A ground-state bootstrap for a spin-½ chain of period two with XYY, ZZ and ZX terms

Each cell n ∈ ℤ has two spins ½, with Pauli matrices (Xₙ, Yₙ, Zₙ) and (X′ₙ, Y′ₙ, Z′ₙ), and

H = Σₙ [X′ₙYₙ₊₁Y′ₙ₊₁ − 0.75 Z′ₙZₙ₊₁ + 0.25 ZₙX′ₙ].

Without a trial state, bound ⟨ZₙX′ₙ⟩ and the energy per cell, e, in every translation-invariant ground state.

Bounds are rounded outwards (lower ones down, upper ones up). Widths and percentages come from the printed bounds.

A ground state is stationary and no local operator A can lower its energy, so ⟨[H, A]⟩ = 0 and ⟨A†[H, A]⟩ ≥ 0. For example,

[H, Xₙ] = 2i(−0.75Z′ₙ₋₁Yₙ + 0.25YₙX′ₙ − X′ₙ₋₁ZₙY′ₙ),
[H, Zₙ] = 2i(X′ₙ₋₁XₙY′ₙ),
[H, X′ₙ] = 2i(−0.75Y′ₙZₙ₊₁ − X′ₙ₋₁YₙZ′ₙ),
[H, Z′ₙ] = 2i(−0.25ZₙY′ₙ + X′ₙ₋₁YₙX′ₙ − Y′ₙYₙ₊₁Y′ₙ₊₁).

A semidefinite program over locally translation-invariant density matrices on four spins (ordered 1, 1′, 2, …) gives only ⟨ZₙX′ₙ⟩ ≥ −1. Each line adds one equation, or the real part of one inequality, rescaled and with its strings translated to the origin. It was picked for its gain and brevity, from up to 12 violated ones tried at that step. Its value at the previous optimum and the program's new bound follow. Any last steps that gained almost nothing are left out.
- A = X′₁ + 2iY′₁Z₂: ⟨4Z₁X′₁ − 15Z′₁Z₂ + 4X′₁Y₂Y′₂⟩ ≤ −12 (was −4.00), and now ⟨ZₙX′ₙ⟩ ≥ −0.961.

Starting afresh from ⟨ZₙX′ₙ⟩ ≤ 1:
- A = Y′₁X₂: ⟨Z₁X′₁⟩ ≤ 0 (was 1.00), and now ⟨ZₙX′ₙ⟩ ≤ 0.001.

Starting afresh from e ≤ 1.791:
- A = Y₂ − 2iZ′₁X₂: ⟨9Z₁X′₁ − 15Z′₁Z₂ − 4Z′₁X′₂ + 16X′₁Y₂Y′₂⟩ ≤ −12 (was 34.28), and now e ≤ −0.426.
- A = X′₁ + iY′₁Z₂: ⟨Z₁X′₁ − 6Z′₁Z₂ + 4X′₁Y₂Y′₂⟩ ≤ −6 (was −0.83), and now e ≤ −0.749.
- A = Y′₁ − 3iZ₁Z′₁: ⟨10Z₁X′₁ − 3Z′₁Z₂ + 40X′₁Y₂Y′₂ + 24Z₁Y₂Y′₂⟩ ≤ −6 (was −3.00), and now e ≤ −0.754.

The state may be averaged over complex conjugation and over the Pauli strings that commute with H, which settles many equations. With the remaining ones that fit the window (for single strings A within it), and the inequalities of all A on k adjacent spins, the bounds are as follows. Widths are those of e, relative to the estimate |e| ≈ 1.25386 from the trial state below.

spins | k | equations | ⟨ZₙX′ₙ⟩ | e | width / |e| | time
4 | 2 | 0 | −0.956 to 0.001 | −1.791 to −0.757 | 82% | 0.1 s
5 | 2 | 2 | −0.858 to 0.001 | −1.458 to −0.774 | 55% | 0.1 s
6 | 3 | 7 | −0.716 to −0.435 | −1.277 to −1.178 | 7.9% | 0.4 s
7 | 4 | 29 | −0.656 to −0.511 | −1.2721 to −1.233 | 3.1% | 2 s

A matrix-product state of bond dimension 32 has ⟨ZₙX′ₙ⟩ = −0.5778 and proves e ≤ −1.25386. On seven spins:

conditions | ⟨ZₙX′ₙ⟩
equations only | −0.733 to 0.733
equations, k = 1 | −0.733 to 0.683
equations, k = 2 | −0.692 to 0.001
equations, k = 3 | −0.670 to −0.458
equations, k = 4 | −0.656 to −0.511
e ≤ −1.25386 only | −0.819 to −0.452
equations, k = 4, e ≤ −1.25386 | −0.656 to −0.562

The interval from commutators, of width 0.145, is 2.5 times narrower than the one from the trial energy, of width 0.367. On seven spins positivity alone gives e ≥ −1.2809, and commutators raise that to −1.2721, closing about 33% of its gap to −1.25386. Without a trial state, the best bounds are −0.656 ≤ ⟨ZₙX′ₙ⟩ ≤ −0.511 and −1.2721 ≤ e ≤ −1.233. They come from the first table's row for seven spins. The programs' certificates are not printed.